The transverse-field Ising model on a 13-site fragment of the face-centred cubic lattice, at Γ = 4

With Pauli matrices on 13 sites, H = C − Γ Σ Xᵢ and C = Σ J ZᵢZⱼ over 28 bonds:
J = 2 on 1–8, 1–10, 3–9, 3–12, 5–11, 6–11, 8–10, 8–13, 9–12, 9–13, 11–13
J = 1 on 1–5, 2–5, 2–6, 2–11, 3–6, 5–10, 6–12, 8–11, 9–11
J = −1 on 1–4, 2–8, 2–9, 3–7, 4–10, 5–8, 6–9, 7–12
Bound the lowest energy E₀.

Bounds are rounded outwards (lower ones down, upper ones up), and the values g(b) are rounded down before they are summed. Errors come from the printed bounds.

C is least, −23, in 2 configurations, such as {2,5,6,8,9} down, which frustrates 1–10, 2–5, 2–6, 3–12, 11–13. So −23 − 13×4 = −75 ≤ E₀ ≤ −52, the energy with every X = 1. Give each site half of its bonds' energy, of size at most ½Σ|J|. Xᵢ anticommutes with that, so E₀ ≥ −2×√(4² + 1²) − √(4² + 2.5²) − 7×√(4² + 3²) − 3×√(4² + 4.5²) ≥ −66.026. That ignores frustration. Sharing out only 0.9C, and bounding the rest by C's minimum, E₀ ≥ −0.1×23 − 2×√(4² + 0.9²) − √(4² + 2.25²) − 7×√(4² + 2.7²) − 3×√(4² + 4.05²) ≥ −65.949.

No off-diagonal element is positive, so E₀ ≥ min Hψ/ψ over configurations, for any ψ > 0 (Barta). Take ψ = r^(C/2) with r = 0.8954. If flipping site i raises C by 2bᵢ, then Hψ/ψ = Σ g(bᵢ) with g(b) = −b/2 − 4×0.8954ᵇ, which is at least −5.98 at b = 9, −5.346 at 7, −5.062 at 6, −4.803 at 5, −4.572 at 4, −4.372 at 3, −4.207 at 2, −4.082 at 1, −4 at 0, −3.968 at −1, −3.99 at −2, −4.072 at −3, −4.223 at −4, −4.45 at −5, −4.762 at −6, −5.169 at −7, −6.313 at −9. The worst configuration at 8 of the 28 values of C:
C | configurations | down spins of the worst | Hψ/ψ
−23 | 2 | {2,5,6,8,9} | 2g(9) + g(5) + 2g(4) + 7g(2) + g(1) ≥ −59.438
−21 | 2 | {5,6,8,9} | 2g(7) + 2g(6) + g(3) + 7g(2) + g(−1) ≥ −58.605
−19 | 22 | {2,4,5,6,8,9} | 2g(9) + g(5) + 2g(4) + 4g(2) + g(1) + 2g(0) + g(−2) ≥ −58.807
−5 | 766 | {2,5,6,8} | g(9) + g(4) + g(3) + 5g(2) + g(−1) + 3g(−2) + g(−9) ≥ −58.21
5 | 762 | {5,7,8} | g(7) + g(6) + 3g(2) + g(−1) + 2g(−2) + g(−3) + g(−4) + g(−5) + 2g(−6) ≥ −57.246
13 | 212 | {2,5,6} | 4g(2) + g(1) + 4g(−2) + g(−3) + g(−6) + 2g(−9) ≥ −58.33
29 | 2 | {2,4,7} | g(1) + 4g(−2) + 5g(−6) + 3g(−7) ≥ −59.359
31 | 2 | {4,7} | g(−1) + 2g(−2) + 2g(−4) + 2g(−5) + 5g(−6) + g(−9) ≥ −59.417
The other 20 values of C give at least −58.828, so Barta's bound is E₀ ≥ −59.438.

The eigenvector certifies −55.40061 ≤ E₀ ≤ −55.40060. It has mean X ≈ 0.94, and weight ≈ 0.0050 on the 2 minima of C. Optimized Barta and Rayleigh bounds, with sizes counted after symmetry, and errors from that upper end relative to the 3.4006 that it gains below −52:
  log ψ ∝ C (1 parameter): −59.431 (119%) and −55.317 (2.5%)
  a weight per bond (12 parameters, 0.2 s): −57.192 (53%) and −55.354 (1.4%)
  + ZᵢZⱼ at distance 2 (22 parameters, 0.2 s): −55.988 (17%) and −55.3964 (0.12%)
  + all ZᵢZⱼ (32 parameters, 0.2 s): −55.805 (12%) and −55.3992 (0.041%)
  + any function of each bᵢ (57 parameters, 3 s): −55.510 (3.2%) and −55.4003 (<0.01%)
Minimizing ⟨H⟩ subject only to ⟨O†O⟩ ≥ 0 needs no enumeration. It gives −55.612 (6.2%; 103 moments) with O spanned by 1 and single Paulis, −55.612 (6.2%; 284 moments, 0.1 s) with bond ZZ too and −55.4051 (0.13%; 2048 moments, 7 s) with all bond strings.

The two simple lower bounds at other fields, each retuned, with wC shared out among the sites and the rest bounded by C's minimum:
Γ | w | anticommutation ≥ | r | Barta ≥ | E₀ ≤
0.25 | 0.05 | −25.69 | 0.637 | −23.99 | −23.16
1 | 0.25 | −33.76 | 0.758 | −28.86 | −25.62
3 | 0.65 | −55.22 | 0.8697 | −48.14 | −43.46
10 | 1 | −136.39 | 0.953 | −133.44 | −131.44